Four polarized electrons on a sphere around a monopole

Four polarized electrons move on a continuous sphere of radius R = 3 bohr, pierced evenly by seven flux quanta (all Landau levels, no Zeeman term). In units of R and ħ²/mR², and with kinetic momenta π, H = Σ½πᵢ² + ΣV over six pairs, with V = 3/r along the chord r. E is the lowest level with L = 5.

Bounds are rounded outwards (lower ones down, upper ones up). Gaps come from the printed numbers.

Shells l = 7/2, 9/2, 11/2, 13/2, … have energies 1.75, 6.25, 11.75, 18.25, … This symmetry first occurs in the configuration (7/2)⁴, and has 1, 6, 10, 6, 9, 25, 6, … multiplets at kinetic energies 7, 11.5, 16, 17, 20.5, 21.5, 23.5, … So r ≤ 2 gives E ≥ 7 + 6 × 1.5 = 16.

In Legendre polynomials 1/r = ΣPₖ and r = 4/3 − (4/5)P₁ − (4/21)P₂ − (4/45)P₃ − (4/77)P₄ − … By exchange symmetry and angular momentum J, that state and the first of some other symmetries have these numbers of pairs.
pair | J | ⟨1/r⟩ = ⟨P₀⟩ + ⟨P₁⟩ + … | ⟨r⟩ | L = 5 | L = 6 | L = 8 | L = 0
(7/2)², antisymmetric | 0 | 1 − 7/9 + 7/15 − 7/33 + 7/99 + … = 8/15 | 32/17 | 0 | 1/2 | 0 | 3/2
(7/2)², antisymmetric | 2 | 1 − 17/27 + 49/225 − 1/99 − 7/297 + … ≈ 0.562176 | 1.79741 | 8/7 | 5/6 | 10/21 | 5/6
(7/2)², antisymmetric | 4 | 1 − 23/81 − 7/45 + 101/1089 + 7/891 + … ≈ 0.653032 | 1.58174 | 192/77 | 3/2 | 129/77 | 3/2
(7/2)², antisymmetric | 6 | 1 + 7/27 − 7/45 − 119/1089 − 7/297 + … ≈ 0.968784 | 1.16656 | 26/11 | 19/6 | 127/33 | 13/6
For L = 5, first order is 7 + 3 × (0.64249 + 1.62834 + 2.28985), so E ≤ 20.683. Bazley's V ≥ Π(ΠV⁻¹Π)⁻¹Π, with Π projecting on this configuration, puts 1/⟨r⟩ for ⟨1/r⟩, giving 7 + 3 × (0.63584 + 1.57643 + 2.02616) ≈ 19.715, but the untouched levels start at 11.5, so only that much is proved.

Projecting V + c on all products under a kinetic cut leaves the others above cut − 6c. For example 1/(V + 2.1) ≈ 0.221 − 0.0816P₁ − 0.0389P₂ − 0.0224P₃ − … Against Rayleigh–Ritz there, relative to the Coulomb shift 13.3:
cut | multiplets | c | lower | upper | gap | time
16 | 7 | 0 | 16.000 | 20.395 | 33% | 50 ms
21.5 | 32 | 0.1 | 20.213 | 20.328 | 0.86% | 0.16 s
27 | 93 | 1.1 | 20.258 | 20.307 | 0.37% | 0.46 s
33.5 | 204 | 2.1 | 20.274 | 20.301 | 0.20% | 1.8 s
At the last cut c = 0 would give 20.265. Altogether 20.274 ≤ E ≤ 20.301. In the trial state's main configurations, the projected (and trial) state has weight 0.945 (0.941) in (7/2)⁴, 0.048 (0.051) in (7/2)³(9/2), 0.005 (0.005) in (7/2)²(9/2)² and 0.001 (0.001) in (7/2)²(9/2)(11/2), and its pairs average P₁ ≈ −0.181 (−0.181), P₂ ≈ −0.105 (−0.106) and P₃ ≈ 0.007 (0.006).

The same method encloses those other symmetries' lowest levels.
symmetry | first in | first order | lowest level | against E
L = 6 | (7/2)⁴ | 7 + 3 × (0.26667 + 0.46848 + 0.97955 + 3.06782) ≈ 21.348 | [20.807, 20.844] | 0.506 to 0.570 above
L = 8 | (7/2)⁴ | 7 + 3 × (0.26770 + 1.09404 + 3.72835) ≈ 22.270 | [21.536, 21.579] | 1.235 to 1.305 above
L = 0 | (7/2)⁴ | 7 + 3 × (0.80000 + 0.46848 + 0.97955 + 2.09903) ≈ 20.041 | [19.790, 19.839] | 0.435 to 0.511 below